Contact forces on a line: energy bounds for ABCD with masses 4 : 6 : 1 : 2

Particles on a continuous line, at zero total momentum, have H = Σpᵢ²/2mᵢ − Σgᵢⱼ δ(xᵢ − xⱼ), with ħ = 1, masses m_A = 4, m_B = 6, m_C = 1 and m_D = 2, and couplings g_AB = 4, g_AC = −1, g_AD = 2, g_BC = 2, g_BD = 0 and g_CD = 2. Bound the bottom E of the spectrum of ABCD, and test its stability.

Bounds given as decimals are rounded outwards (lower ones down, upper ones up), and decimal values of ε down. Percentages come from the printed numbers.

Pairs. If the kinetic energy is shared out as Σaᵢⱼpᵢⱼ², with pᵢⱼ conjugate to xᵢ − xⱼ, each attractive pair contributes at least −g²/4a. With μ the reduced mass, the naive a = 1/(6μ) drops the pairs' overall motion, and Hall and Post's a = (mᵢ + mⱼ)/(2μΣm) does not. Their optimized version also mixes spectators' momenta into each pᵢⱼ (particles are numbered alphabetically). Percentages are gaps to the best upper bound, relative to its size.
The attractive pairs AB, AD, BC and CD get a = (5/72, 1/8, 7/36, 1/4) and E ≥ −288/5 − 8 − 36/7 − 4 = −2616/35 (194%), or a = (25/156, 9/52, 49/156, 9/52) and E ≥ −624/25 − 52/9 − 156/49 − 52/9 ≥ −39.70 (56%). With p₁₂ = (p₁ − p₂)/2 − (9/77)p₃ − (3/154)p₄, p₁₄ = (p₁ − p₄)/2 + (113/266)p₂ + (173/1064)p₃, p₂₃ = (p₂ − p₃)/2 + (429/917)p₁ + (579/1834)p₄ and p₃₄ = (p₃ − p₄)/2 − (403/2216)p₁ − (97/554)p₂, the shares can be a = (0.2064, 0.2709, 0.3548, 0.3922), rounded down, and E ≥ −28.44 (12%).

Orderings. Cut space into the orderings of the particles, and split each contact's g into shares y and y′ for the two orderings that meet there. In one ordering, give the particles numbers u that step up by y from left to right. Completing the squares |∂ᵢΨ + 2mᵢuᵢΨ|², with Σmu shifted to 0, absorbs those shares and leaves the energy ε = −2[Σmu² − (Σmu)²/Σm], so E ≥ min ε. One choice is y = g/2. Another is Barta's, 2mᵢuᵢ = −∂ᵢ ln ψ for ψ = exp(−Σκᵢⱼ|xᵢ − xⱼ|) with κ = μg, and then ε is ψ's local energy. Mirror images are counted together.
Here κ = 48/5 (AB), −4/5 (AC), 8/3 (AD), 12/7 (BC), 0 (BD) and 4/3 (CD).
ordering | ε for y = g/2 | 2mu from ψ | its ε
ABCD | −632/13 | −172/15, 276/35, −44/105, 4 | −25.71
ABDC | −344/13 | −172/15, 276/35, 4/3, 236/105 | −24.59
ACBD | −34/13 | −172/15, −404/105, 396/35, 4 | −38.51
ACDB | −34/13 | −172/15, −404/105, 4, 396/35 | −38.51
ADBC | −112/13 | −172/15, 4/3, 276/35, 236/105 | −24.59
ADCB | −592/13 | −172/15, 4/3, −124/105, 396/35 | −28.25
BACD | −379/13 | −396/35, 116/15, −44/105, 4 | −22.24
BADC | −652/13 | −396/35, 116/15, 4/3, 236/105 | −21.12
BCAD | −97/13 | −396/35, 124/105, 92/15, 4 | −20.07
BDAC | −70/13 | −396/35, −4, 196/15, 236/105 | −38.54
CABD | −294/13 | −236/105, −196/15, 396/35, 4 | −38.54
CBAD | −44 | −236/105, −276/35, 92/15, 4 | −16.42
Halving is limited by BADC, where u = (0, 2, 3, 4) and E ≥ −2[50 − 18²/13] = −652/13 (98%). Barta's choice is limited by BDAC, and gives E ≥ −38.54 (52%).

Best shares. Maximizing min ε, with y + y′ ≥ g at each contact, is a convex problem, whose solution is rounded here. The last column compares its multipliers with the orderings' probabilities in the best one-term trial state, each rounded so that they add up to 1.
ordering | y | ε | probability
ABCD | 1.99, −0.45, 1.06 | −25.63 | 0.086 / 0.094
ABDC | 2.06, −0.19, 0.94 | −25.69 | 0.148 / 0.168
ACBD | −0.56, 2.45, 0.07 | −25.62 | 0.034 / 0.029
ACDB | −0.57, 2.53, −0.07 | −25.69 | 0.012 / 0.010
ADBC | 1.89, 0.19, 0.66 | −25.69 | 0.064 / 0.066
ADCB | 1.48, −0.53, 1.34 | −25.57 | 0.015 / 0.013
BACD | 2.01, −1.15, 1.32 | −25.76 | 0.081 / 0.086
BADC | 1.94, −0.17, 0.68 | −25.56 | 0.135 / 0.154
BCAD | 1.68, 0.15, 0.52 | −25.66 | 0.031 / 0.033
BDAC | −0.07, 2.17, −0.43 | −25.71 | 0.061 / 0.047
CABD | −0.44, 2.1, 0.07 | −25.68 | 0.169 / 0.132
CBAD | 0.32, 1.9, 0.11 | −25.61 | 0.164 / 0.168
So E ≥ −25.76, and with six decimals in y, E ≥ −25.65 (1.0%, 0.09 s).

Upper bounds. The state exp(−Σ c × gap between neighbours) is continuous if each rate c depends only on the two groups that the gap separates, and an ordering then has weight Π1/c, as does its mirror image.
Barta's ψ has c = 172/15 (A|BCD), 396/35 (B|ACD), 236/105 (C|ABD), 4 (D|ABC), 376/105 (AB|CD), 536/35 (AC|BD) and 152/15 (AD|BC), and the weighted mean of its unrounded ε gives E ≤ −24.92. Rates (11, 12, 2.4, 4.3, 4.3, 14, 11) give −25.19, and a sum of six such terms gives −25.39 (4.5 s).

Result. The same method bounds the fragments, whose energies are the break-up thresholds. For the whole cluster, −25.65 ≤ E ≤ −25.39. The thresholds obey E(ABD) ≥ −22.43, E(CD) + E(AB) ≥ −20.54, E(ABC) ≥ −19.83 and E(BC) + E(AD) ≥ −4.39, and the rest are no lower than the last, so ABCD is stable by at least 2.9.